Stability against breakup of charges (+3, −3, +2, −2) of masses (10, 10, 3, 1) in a plane

Four point charges move in a continuous plane, with H = Σ pᵢ²/2mᵢ + Σᵢ<ⱼ qᵢqⱼ/rᵢⱼ and ħ = 1. Particles 1 to 4 have charges +3, −3, +2, −2 and masses 10, 10, 3, 1. E is the bottom of the spectrum, at zero total momentum. Labels such as 12 name groups of particles. Is there a bound state, and by how much?

All bounds are rounded outwards (lower ones down, upper ones up). Percentages come from the printed numbers and, except the first trial function's, are rounded down.

By the HVZ theorem the continuum starts at the lowest breakup into two fragments. A trial energy proves binding only against lower bounds on those. A fragment with no attraction counts as 0, and a pair with attraction −g/r and ν = 1/mᵢ + 1/mⱼ has −2g²/ν. Triples are bounded below by a verified local energy (Barta) or by their pairs. Upper bounds come from Gaussians or from their own breakups. Rounded outwards:
12: g = 9, ν = 0.2, energy −810
14: g = 6, ν = 1.1, energy [−65.4546, −65.4545]
23: g = 6, ν = 13/30, energy [−166.1539, −166.1538]
34: g = 4, ν = 4/3, energy −24
123: [−811.9194, −810.0000], not shown to be below its pair 12
124: [−811.9808, −810.0000], not shown to be below its pair 12
134: [−65.5597, −65.4545], not shown to be below its pair 14
234: [−166.4039, −166.1538], not shown to be below its pair 23

The breakups are:
fragments | their charges | energy
12 + 34 | 0, 0 | −834
124 + 3 | −2, +2 | [−811.9808, −810.0000]
123 + 4 | +2, −2 | [−811.9194, −810.0000]
14 + 23 | +1, −1 | [−231.6085, −231.6083]
234 + 1 | −3, +3 | [−166.4039, −166.1538]
134 + 2 | +3, −3 | [−65.5597, −65.4545]
13 + 24 | +5, −5 | 0
The lowest is 12 + 34.

A first trial function is exp(−Σ aᵢⱼrᵢⱼ²), with a₁₂ = 3200, a₁₄ = 0.36, a₂₃ = 2.0, a₃₄ = 14 and the rest zero. Its kinetic energy is Σaν ≈ (3200 × 0.2 + 0.36 × 1.1 + 2.0 × 13/30 + 14 × 4/3) ≈ 660. Each ⟨1/r⟩ is √(2π/Ω), where Ω is the pair's resistance in a network of conductances aᵢⱼ: Ω₁₂ = 3.125×10⁻⁴, Ω₁₃ = 0.4256, Ω₁₄ = 0.4741, Ω₂₃ = 0.4254, Ω₂₄ = 0.4739, Ω₃₄ = 0.06991. The potential energy is −9 × 141.8 + 6 × 3.842 − 6 × 3.640 − 6 × 3.843 + 6 × 3.641 − 4 × 9.480 ≈ −1314. The total, about −654, is 22% short of −834.0000.

Sums of such Gaussians, with every aᵢⱼ locally optimized as a random search adds terms, under a growing cap on their widths, give in ball arithmetic the upper bounds U. Margins are relative, and rounded down.
Gaussians | U | margin below −834.0000 | seconds
1 | −654.99 | −21.5% | 0.06
3 | −817.94 | −1.93% | 0.2
8 | −831.66 | −0.281% | 0.6
20 | −833.8736 | −0.0152% | 1.4
60 | −833.9964 | −4.32×10⁻⁴% | 2.9
200 | −833.9983 | −2.04×10⁻⁴% | 7.8

The best U stays 0.0017 above the fragments' upper bound, with ⟨r₂₄⟩ = 5.4 in the last trial state. So no binding is found, though these bounds don't exclude it. A separate splitting of H into triples gives E ≥ −839.5, so the binding energy is at most 5.50.